A sum of squares for a compass model in a field on an infinite comb

Each site has a spin ½ with Pauli matrices X, Y, Z, and a string is a product of these. H is the sum of h over all shifts of the site numbers by multiples of 2. Enclose the ground-state energy per cell, e₀, for
  (a) h = 3X₁X₂ − 3Z₁Z₃ − X₁ − X₂ − Z₁ − Z₂
  (b) h = 2Z₁Z₂ + 2X₁X₃ − Z₁ − 2Z₂
  (c) h = Z₁Z₂ + X₁X₃ − 2Y₁ − 2Y₂

Bounds are rounded outwards (lower ones down, upper ones up). Unless stated otherwise, percentages come from the rounded numbers as printed.

(a) Giving each term its own lowest eigenvalue, e₀ ≥ −10. The aim is to write the energy as a constant plus squares A†A, whose means cannot be negative. H is unchanged by shifts. Average the ground state over them, and write ≃ between operators that then have equal means. In A†A, two strings with real coefficients leave a cross term only if they commute, and a relative factor i reverses that. Take
  A₁ = 8 + 5X₁X₂ − 4X₂ − 5Z₂ + 4iY₁X₂Z₃
    A₁†A₁ = 146 + 80X₁X₂ − 64X₂ − 80Z₂ − 40X₁ − 40Z₁Z₃ + 40Y₁Y₂Z₃
  A₂ = 10 − 5Z₁Z₃ + 4X₃X₄ − X₃ − 4Z₃ − 2iX₁Y₂
    A₂†A₂ = 162 − 100Z₁Z₃ + 80X₃X₄ − 20X₃ − 80Z₃ + 40Z₁ − 20Y₁Y₂Z₃ − 8X₄ ≃ 162 − 100Z₁Z₃ + 80X₁X₂ − 20X₁ − 40Z₁ − 20Y₁Y₂Z₃ − 8X₂
Let W = A₁†A₁ + 2A₂†A₂, and compare it with the energy term by term:
operator | coefficient in W | in 80h
X₁X₂ | 80 + 2·80 = 240 | 240
Z₁Z₃ | −40 + 2·(−100) = −240 | −240
X₁ | −40 + 2·(−20) = −80 | −80
X₂ | −64 + 2·(−8) = −80 | −80
Z₁ | 2·(−40) = −80 | −80
Z₂ | −80 | −80
Y₁Y₂Z₃ | 40 + 2·(−20) = 0 | 0
1 | 146 + 2·162 = 470 | 0
So 80h ≃ W − 470. As ⟨W⟩ ≥ 0, e₀ ≥ −47/8 = −5.875.

For an upper bound, take the state (unnormalized, with Z = 1 on ↑), repeated every two sites:
  6|↑↑⟩ + 2|↑↓⟩ − |↓↓⟩ on sites 1 and 2, with ⟨X₁⟩ = −4/41, ⟨Z₁⟩ = 39/41, ⟨X₂⟩ = 24/41, ⟨Z₂⟩ = 31/41, ⟨X₁X₂⟩ = −12/41
A term's mean is the product of its parts' means in the blocks. This gives ⟨h⟩ = 3·(−12/41) − 3·(39/41)·(39/41) + 4/41 − 24/41 − 39/41 − 31/41 = −9729/1681 ≤ −5.7876.

Hence −5.875 ≤ e₀ ≤ −5.7876, a gap of 1.5% of the trial energy's depth below the spectrum's mean (at 0). A ring of 12 sites gives −5.795 (uncertified). Of the unrounded lower bound's slack in that ring, in shares rounded to add up, the squares in turn hold 50%, 50%.

(b) Term by term, e₀ ≥ −7. Average as before. Take
  A₁ = 12 + 9X₁X₃ + 2Z₁ + 3Z₃Z₄ + X₃X₅
    A₁² = 239 + 216X₁X₃ + 48Z₁ + 72Z₃Z₄ + 24X₃X₅ + 18X₁X₅ + 12Z₁Z₃Z₄ + 4Z₁X₃X₅ ≃ 239 + 240X₁X₃ + 48Z₁ + 72Z₁Z₂ + 18X₁X₅ + 12Z₁Z₃Z₄ + 4Z₁X₃X₅
  A₂ = 1 + Z₁Z₂ − Z₁ − Z₂
    A₂² = 4 + 4Z₁Z₂ − 4Z₁ − 4Z₂
  A₃ = 2Y₁X₃ − 3X₁Y₃Z₄ + 3Y₃Z₄X₅
    A₃² = 22 − 12Z₁Z₃Z₄ − 18X₁X₅
Let W = A₁² + 42A₂² + A₃²:
operator | in W | in 120h
Z₁Z₂ | 72 + 42·4 = 240 | 240
X₁X₃ | 240 | 240
Z₁ | 48 + 42·(−4) = −120 | −120
Z₂ | 42·(−4) = −168 | −240
X₁X₅ | 18 − 18 = 0 | 0
Z₁Z₃Z₄ | 12 − 12 = 0 | 0
Z₁X₃X₅ | 4 | 0
1 | 239 + 42·4 + 22 = 429 | 0
So 120h ≃ W − 429 − 72Z₂ − 4Z₁X₃X₅. As ⟨W⟩ ≥ 0 and no string's mean exceeds 1 in size, e₀ ≥ (−429 − 72 − 4)/120 = −101/24 ≥ −4.2084.

For an upper bound, take these blocks side by side, repeated every four sites:
  3|↑↑⟩ + 4|↓↑⟩ on sites 1 and 2, with ⟨X₁⟩ = 24/25, ⟨Z₁⟩ = ⟨Z₁Z₂⟩ = −7/25, ⟨Z₂⟩ = 1
  3|↑↑⟩ − 4|↓↑⟩ on sites 3 and 4, with ⟨X₃⟩ = −24/25, ⟨Z₃⟩ = ⟨Z₃Z₄⟩ = −7/25, ⟨Z₄⟩ = 1
The terms of h and of its shift by 2 give e₀ ≤ [2·(−7/25) + 2·(24/25)·(−24/25) + 7/25 − 2 + 2·(−7/25) + 2·(−24/25)·(24/25) + 7/25 − 2]/2 = −4.1232.

Hence −4.2084 ≤ e₀ ≤ −4.1232, a gap of 2.1% of the trial energy's depth below the spectrum's mean (at 0). A ring of 12 sites gives −4.128. The squares hold 27%, 0%, 41%, and the leftover terms 32%.

(c) Term by term, e₀ ≥ −6. Average as before. Take
  A₁ = 10 + 2X₁X₃ + 2Z₃Z₄ + 3X₃X₅ − 9Y₃
    A₁² = 198 + 40X₁X₃ + 40Z₃Z₄ + 60X₃X₅ − 180Y₃ + 12X₁X₅ ≃ 198 + 100X₁X₃ + 40Z₁Z₂ − 180Y₁ + 12X₁X₅
  A₂ = 6 + 2Z₁Z₂ + 2X₁X₃ − 5Y₁ − X₁X₅
    A₂² = 70 + 24Z₁Z₂ + 24X₁X₃ − 60Y₁ − 12X₁X₅ − 4X₃X₅ ≃ 70 + 24Z₁Z₂ + 20X₁X₃ − 60Y₁ − 12X₁X₅
  A₃ = Z₁ + 4Z₂ + 4iX₂
    A₃†A₃ = 33 + 8Z₁Z₂ − 32Y₂
Let W = A₁² + A₂² + 7A₃†A₃:
operator | in W | in 120h
Z₁Z₂ | 40 + 24 + 7·8 = 120 | 120
X₁X₃ | 100 + 20 = 120 | 120
Y₁ | −180 − 60 = −240 | −240
Y₂ | 7·(−32) = −224 | −240
X₁X₅ | 12 − 12 = 0 | 0
1 | 198 + 70 + 7·33 = 499 | 0
So 120h ≃ W − 499 − 16Y₂. Thus e₀ ≥ (−499 − 16)/120 = −103/24 ≥ −4.2917.

For an upper bound, start from the state with Y₁ = Y₂ = Y₃ = Y₄ = 1, repeated every four sites. With c = cos θ and s = sin θ, U = exp(iθG/2) has U†PU = cP + i·sPG if P anticommutes with G. Apply U, with all its repeats, in turn for
  G = X₃Z₅, c₁ = 24/25, s₁ = −7/25
  G = Z₃X₄, c₂ = 40/41, s₂ = 9/41
  G = Z₁X₂, c₃ = 40/41, s₃ = 9/41
Only products of the fixed strings have nonzero means in the starting state, so ⟨Z₁Z₂⟩ = −s₃ = −9/41, ⟨X₁X₃⟩ = 0, ⟨Y₁⟩ = c₁c₃ = 192/205, ⟨Y₂⟩ = c₃ = 40/41, ⟨Z₃Z₄⟩ = −s₂ = −9/41, ⟨X₃X₅⟩ = s₁c₂c₃ = −448/1681, ⟨Y₃⟩ = c₁c₂ = 192/205, ⟨Y₄⟩ = c₂ = 40/41. The terms of h and of its shift by 2 give e₀ ≤ [−9/41 − 2·(192/205) − 2·(40/41) − 9/41 − 448/1681 − 2·(192/205) − 2·(40/41)]/2 ≤ −4.1771.

Hence −4.2917 ≤ e₀ ≤ −4.1771, a gap of 2.7% of the trial energy's depth below the spectrum's mean (at 0). A ring of 12 sites gives −4.244. The squares hold 23%, 64%, 5%, and the leftover terms 8%.